24 free fermions in an octomino

A B · ·
C D · ·
E F G H

A to H are unit squares. Spinless fermions fill the lowest 24 levels λₙ of the continuum −∇² in their union, which has hard walls. Bound each level and the total energy. Which level is sin πx sin πy?

Bounds are rounded outwards (lower ones down, upper ones up). Gaps and percentages come from the printed bounds.

With area 8, the Li–Yau bound on the sum is 2π×24²/8 ≥ 452.3. Cutting the region into rectangles, and freeing each side that isn't entirely wall, lowers every level. A rectangle's levels are π² times the sum of (half-waves/length)² along x and y:

piece | size | hard on | levels/π²
ABCDEF | 2×3 | left, bottom, top | (1/4)² + (1/3)² = 25/144; (1/4)² + (2/3)² = 73/144; (3/4)² + (1/3)² = 97/144; (3/4)² + (2/3)² = 145/144; (1/4)² + 1 = 17/16; (3/4)² + 1 = 25/16; (5/4)² + (1/3)² = 241/144; (1/4)² + (4/3)² = 265/144; (5/4)² + (2/3)² = 289/144; (3/4)² + (4/3)² = 337/144; (5/4)² + 1 = 41/16; (1/4)² + (5/3)² = 409/144; (7/4)² + (1/3)² = 457/144; (3/4)² + (5/3)² = 481/144; (5/4)² + (4/3)² = 481/144; (7/4)² + (2/3)² = 505/144; (1/4)² + 2² = 65/16; (7/4)² + 1 = 65/16; (5/4)² + (5/3)² = 625/144; too high: (3/4)² + 2² = 73/16
GH | 2×1 | right, bottom, top | (1/4)² + 1 = 17/16; (3/4)² + 1 = 25/16; (5/4)² + 1 = 41/16; (1/4)² + 2² = 65/16; (7/4)² + 1 = 65/16; too high: (3/4)² + 2² = 73/16

Hard partitions raise every level:

piece | size | levels/π²
ABCDEF | 2×3 | (1/2)² + (1/3)² = 13/36; (1/2)² + (2/3)² = 25/36; 1 + (1/3)² = 10/9; (1/2)² + 1 = 5/4; 1 + (2/3)² = 13/9; 1 + 1 = 2; (1/2)² + (4/3)² = 73/36; (3/2)² + (1/3)² = 85/36; (3/2)² + (2/3)² = 97/36; 1 + (4/3)² = 25/9; (1/2)² + (5/3)² = 109/36; (3/2)² + 1 = 13/4; 1 + (5/3)² = 34/9; (3/2)² + (4/3)² = 145/36; 2² + (1/3)² = 37/9; (1/2)² + 2² = 17/4; 2² + (2/3)² = 40/9; 1 + 2² = 5; 2² + 1 = 5; too high: (3/2)² + (5/3)² = 181/36
GH | 2×1 | (1/2)² + 1 = 5/4; 1 + 1 = 2; (3/2)² + 1 = 13/4; (1/2)² + 2² = 17/4; 1 + 2² = 5; 2² + 1 = 5; too high: (3/2)² + 2² = 25/4

Crouzeix–Raviart levels μₙ on triangles of diameter at most h give 1/λₙ ≤ 1/μₙ + (0.1893h)² (Liu). This proves λ₂₇ ≥ 53.4, which lets the Lehmann–Goerisch method turn 26 piecewise polynomial Ritz functions into lower bounds. Level by level, there are four lower bounds and two upper ones:

n | ≥ cut | ≥ enclosing 4×3 box | ≥ Liu | ≥ Lehmann | ≤ Ritz | ≤ partitioned
1 | 1.71 | 1.71 | 3.47 | 3.4824 | 3.4825 | 3.57
2 | 5.00 | 3.56 | 6.57 | 6.5994 | 6.5995 | 6.86
3 | 6.64 | 5.00 | 9.89 | 9.9592 | 9.9593 | 10.97
4 | 9.93 | 6.64 | 11.42 | 11.4842 | 11.4843 | 12.34
5 | 10.48 | 6.85 | 12.27 | 12.3370 | 12.3371 | 12.34
6 | 10.48 | 9.93 | 13.42 | 13.4974 | 13.4975 | 14.26
7 | 15.42 | 10.48 | 16.46 | 16.5627 | 16.5628 | 19.74
8 | 15.42 | 10.96 | 19.60 | 19.7392 | 19.7393 | 19.74
9 | 16.51 | 12.33 | 19.80 | 19.9748 | 19.9749 | 20.02
10 | 18.16 | 14.25 | 22.17 | 22.4128 | 22.4129 | 23.31
11 | 19.80 | 15.42 | 24.31 | 24.5551 | 24.5553 | 26.60
12 | 23.09 | 16.51 | 26.65 | 26.9390 | 26.9393 | 27.42
13 | 25.29 | 18.16 | 28.22 | 28.5206 | 28.5210 | 29.89
14 | 25.29 | 19.73 | 29.38 | 29.7850 | 29.7853 | 32.08
15 | 28.03 | 19.80 | 31.71 | 32.0757 | 32.0766 | 32.08
16 | 31.32 | 20.01 | 35.73 | 36.2838 | 36.2854 | 37.29
17 | 32.96 | 23.09 | 36.95 | 37.5333 | 37.5352 | 39.76
18 | 32.96 | 23.30 | 38.42 | 39.0576 | 39.0606 | 40.58
19 | 34.61 | 25.29 | 40.51 | 41.2847 | 41.2874 | 41.95
20 | 40.09 | 26.59 | 40.84 | 41.5862 | 41.5897 | 41.95
21 | 40.09 | 27.41 | 41.14 | 41.9435 | 41.9465 | 43.87
22 | 40.09 | 28.03 | 43.75 | 44.5742 | 44.5825 | 49.35
23 | 40.09 | 29.88 | 45.21 | 46.0827 | 46.0919 | 49.35
24 | 42.83 | 31.32 | 48.40 | 49.3166 | 49.3505 | 49.35

Below, bracketing sums the cut and partitioned columns, and the finer Liu row and the last row sum theirs. The other rows are separate runs. Rows with a polynomial degree use Lehmann–Goerisch and Ritz, on meshes that are plain or graded towards the re-entrant corners. Liu's totals are compared with the last upper bound.

method | size | total ≥ | total ≤ | gap/upper | time
bracketing | 2 and 2 pieces | 566 | 685 | 17% | –
Liu, h = 0.35 | 356 edges | 534.5 | – | 18% | 50 ms
Liu, h = 0.088 | 6032 edges | 646.2 | – | 1.4% | 0.7 s
degree 2 | 101 functions | no bound, as Ritz value 26 is 58.56 | 706.0 | – | 6 ms
degree 3 | 247 functions | 627 | 662 | 5.3% | 30 ms
degree 3, graded | 349 functions | 629 | 661 | 4.8% | 30 ms
degree 5, graded | 1311 functions | 655.587 | 655.658 | 0.011% | 90 ms

The function sin πx sin πy vanishes on every grid line, so 2π² = 19.739… is an exact level. Only the enclosure of λ₈ contains it, so it is that level, and simple. It has 8 nodal domains, which is all that Courant's theorem allows.